Weighted cluster bounds for the spinless t–V model on the triangular lattice at n = 4/5

Spinless fermions move on an infinite two-dimensional lattice. The bond vectors, in the lattice basis, are (1,0), (0,1), (1,1). Each site has six bonds.

  H = Σ_bonds [−t T_ij + V n_i n_j],

with T_ij = c†_i c_j + h.c. and n_i = c†_i c_i. Here t = 1 and V = 1. There are n = 4/5 fermions per site, and e is the ground-state energy per site. How well do clusters of 2 to 14 sites bound e from below?

Bounds are rounded outwards (lower ones down, upper ones up), and a tiny safety margin can shift even round values. Unless stated otherwise, gaps and percentages come from the printed numbers.

Single bonds. First write H as a sum of two-site operators h.
  3 per cell: h = −T_12 + n_1 n_2. With N = 0 to 2 fermions the lowest levels are 0, −1 and 1.
A bond holds N = 8/5 on average, and the cheapest mixture has N = 1 and 2, with weights 2/5 and 3/5, so e ≥ 3 × [2/5 × (−1) + 3/5 × (1)] = 0.6000.

Upper bounds come from trial states. Uncorrelated sites, filled at random, have energy 1.92. A Hartree–Fock state with about equal densities on all sites gives e ≤ 1.3939. Separate strips holding 13/15 of the bonds, in matrix-product states of bond dimension 50, give e ≤ 1.4150. A gap is the distance from a lower bound to 1.3939, relative to the energy 1.92 − 1.3939 = 0.5261 gained over the uncorrelated sites.

Anderson's clusters. Averaging a ground state over the lattice's symmetries keeps its energy and gives equivalent terms equal means. So if a cluster operator h has the same total coefficient, for each type of term, as one cell of H − μ Σ n_i, then e − 0.8μ = ⟨h⟩, which is at least the lowest level λ of h over all sectors of particle number. Each bound has its own best μ, and a cluster's means refer to a mixture of the lowest states of h with the right density. The table gives the lower bound on e when each total is shared equally, and when the shares are optimized. Sites are named by position, so 10 is the site at (1,0).
row | sites | shape | bonds | largest sector | equal weights | optimized | gap | seconds
(a) | 00 01 11 | triangle | 3 | 3 | 1.1999 | 1.1999 | 37% | <0.1
(b) | 00 01 10 11 | two triangles | 5 | 6 | 1.0799 | 1.1999 | 37% | <0.1
(c) | 00 01 02 11 12 | three triangles | 7 | 10 | 0.8571 | 1.1999 | 37% | <0.1
(d) | 00 01 02 11 12 22 | four triangles | 9 | 20 | 0.9449 | 1.2412 | 29% | <0.1
(e) | 00 01 10 11 12 21 | four triangles | 9 | 20 | 0.7549 | 1.2320 | 31% | 0.1
(f) | 00 01 10 11 12 21 22 | six triangles | 12 | 35 | 0.8443 | 1.2771 | 22% | <0.1
(g) | 00 01 02 10 11 12 21 22 | seven triangles | 14 | 70 | 0.8900 | 1.2799 | 22% | 0.2
(h) | 00 01 02 10 11 12 21 22 23 | eight triangles | 16 | 126 | 0.8599 | 1.2830 | 21% | 0.3
(i) | 00 01 02 10 11 12 13 21 22 23 | ten triangles | 19 | 252 | 0.8914 | 1.2911 | 20% | 0.3
(j) | 00 01 02 10 11 12 13 21 22 23 32 33 | 13 triangles | 24 | 924 | 0.9827 | 1.3065 | 17% | 1
(k) | 00 01 02 10 11 12 13 20 21 22 23 31 32 33 | 16 triangles | 29 | 3432 | 1.0017 | 1.3197 | 14% | 4
With equal weights (b), (c), (d), (e), (f), (g), (h), (i), (j) and (k) each lose to some smaller cluster. Optimized, (d) with 6 sites beats every equal-weight row.

Number the sites as listed, from 1. Row (b) has bonds 12 13 14 24 34. Its optimized weights, at μ = 9, round to
  h = −2(T_12 + T_13 + T_24 + T_34)/4 − T_14 + 2.95(n_1 n_2 + n_1 n_3 + n_2 n_4 + n_3 n_4)/4 + 0.05 n_1 n_4 − 5.05(n_1 + n_4)/2 − 3.95(n_2 + n_3)/2.
With 0, 1, 2, … fermions the lowest levels are about 0.00, −4.02, −5.44, −6.000, −6.000. The proved minimum gives e ≥ −6.0001 + 9 × 0.8 = 1.1999.

Row (d) has bonds 12 14 23 24 25 35 45 46 56. Its optimized weights, at μ = 7.61, round to
  h = −1.22(T_12 + T_14 + T_23 + T_35 + T_46 + T_56)/6 − 1.78(T_24 + T_25 + T_45)/3 + 2.33(n_1 n_2 + n_1 n_4 + n_2 n_3 + n_3 n_5 + n_4 n_6 + n_5 n_6)/6 + 0.67(n_2 n_4 + n_2 n_5 + n_4 n_5)/3 − 2.38(n_1 + n_3 + n_6)/3 − 5.23(n_2 + n_4 + n_5)/3.
The levels are about 0.00, −3.00, −4.04, −4.812, −4.847, −4.847, −4.61. The proved minimum gives e ≥ −4.8473 + 7.61 × 0.8 = 1.2407. A separate certificate, not shown, has less rounded coefficients, and its own minimum over all particle numbers gives 1.2412.

Row (h) has bonds 12 14 15 23 25 26 36 45 47 56 57 58 68 69 78 89. In its certificate, at μ = 7.84, h is the sum over rows of the coefficient times the average of the operators.
operators | equal share | mean at equal shares (uncertified) | optimized coefficient, rounded
T_ij, total −3:
  T_12, T_78 | 1/8 | 0.04 | −0.24
  T_14, T_47 | 1/8 | −0.02 | −0.21
  T_15, T_57 | 1/8 | 0.22 | −0.39
  T_23, T_89 | 1/8 | −0.04 | −0.26
  T_25, T_58 | 1/8 | 0.38 | −0.55
  T_26, T_68 | 1/8 | 0.40 | −0.61
  T_36, T_69 | 1/8 | 0.18 | −0.24
  T_45 | 1/16 | 0.33 | −0.17
  T_56 | 1/16 | 0.38 | −0.33
n_i n_j, total 3:
  n_1 n_2, n_7 n_8 | 1/8 | 0.80 | 0.12
  n_1 n_4, n_4 n_7 | 1/8 | 0.92 | −0.01
  n_1 n_5, n_5 n_7 | 1/8 | 0.21 | 0.65
  n_2 n_3, n_8 n_9 | 1/8 | 0.82 | 0.11
  n_2 n_5, n_5 n_8 | 1/8 | 0.15 | 0.7
  n_2 n_6, n_6 n_8 | 1/8 | 0.34 | 0.35
  n_3 n_6, n_6 n_9 | 1/8 | 0.44 | 0.36
  n_4 n_5 | 1/16 | 0.19 | 0.32
  n_5 n_6 | 1/16 | 0.06 | 0.4
n_i, total −7.84:
  n_1, n_7 | 2/9 | 0.97 | −0.99
  n_2, n_8 | 2/9 | 0.83 | −1.84
  n_3, n_9 | 2/9 | 0.98 | −0.61
  n_4 | 1/9 | 0.95 | −0.42
  n_5 | 1/9 | 0.23 | −2.48
  n_6 | 1/9 | 0.45 | −1.5
The levels are about 0.00, −2.77, −3.96, −4.51, −4.72, −4.87, −4.969, −4.989, −4.988, −4.84. The proved minimum gives e ≥ −4.9895 + 7.84 × 0.8 = 1.2825. A separate certificate with less rounded coefficients gives 1.2830. Equal weights let ⟨n_1 n_4⟩ exceed ⟨n_5 n_6⟩ by 0.86, and the optimum brings both to about 0.63.

Reweighting (h) gains 0.4231, or 79% of its gap at equal weights. By the unrounded bounds of separate runs, reweighting only n_i gives 84% of that gain, only n_i n_j gives 81% and only T_ij gives 47%. Reweighting all but n_i gives 94%, all but n_i n_j gives 99% and all but T_ij gives 88%.

The gap 0.1109 of (h) splits among the terms of H by the difference of their uncertified means:
term | coefficient per site | mean in the bound | in the best trial state | part of the gap
T_ij | −3 | 0.1979 | 0.1683 | 0.089
n_i n_j | 3 | 0.6256 | 0.6329 | 0.022

Result: 1.3197 ≤ e ≤ 1.3939, a gap of 14%. The lower bound comes from row (k), by a separate certificate that is not shown.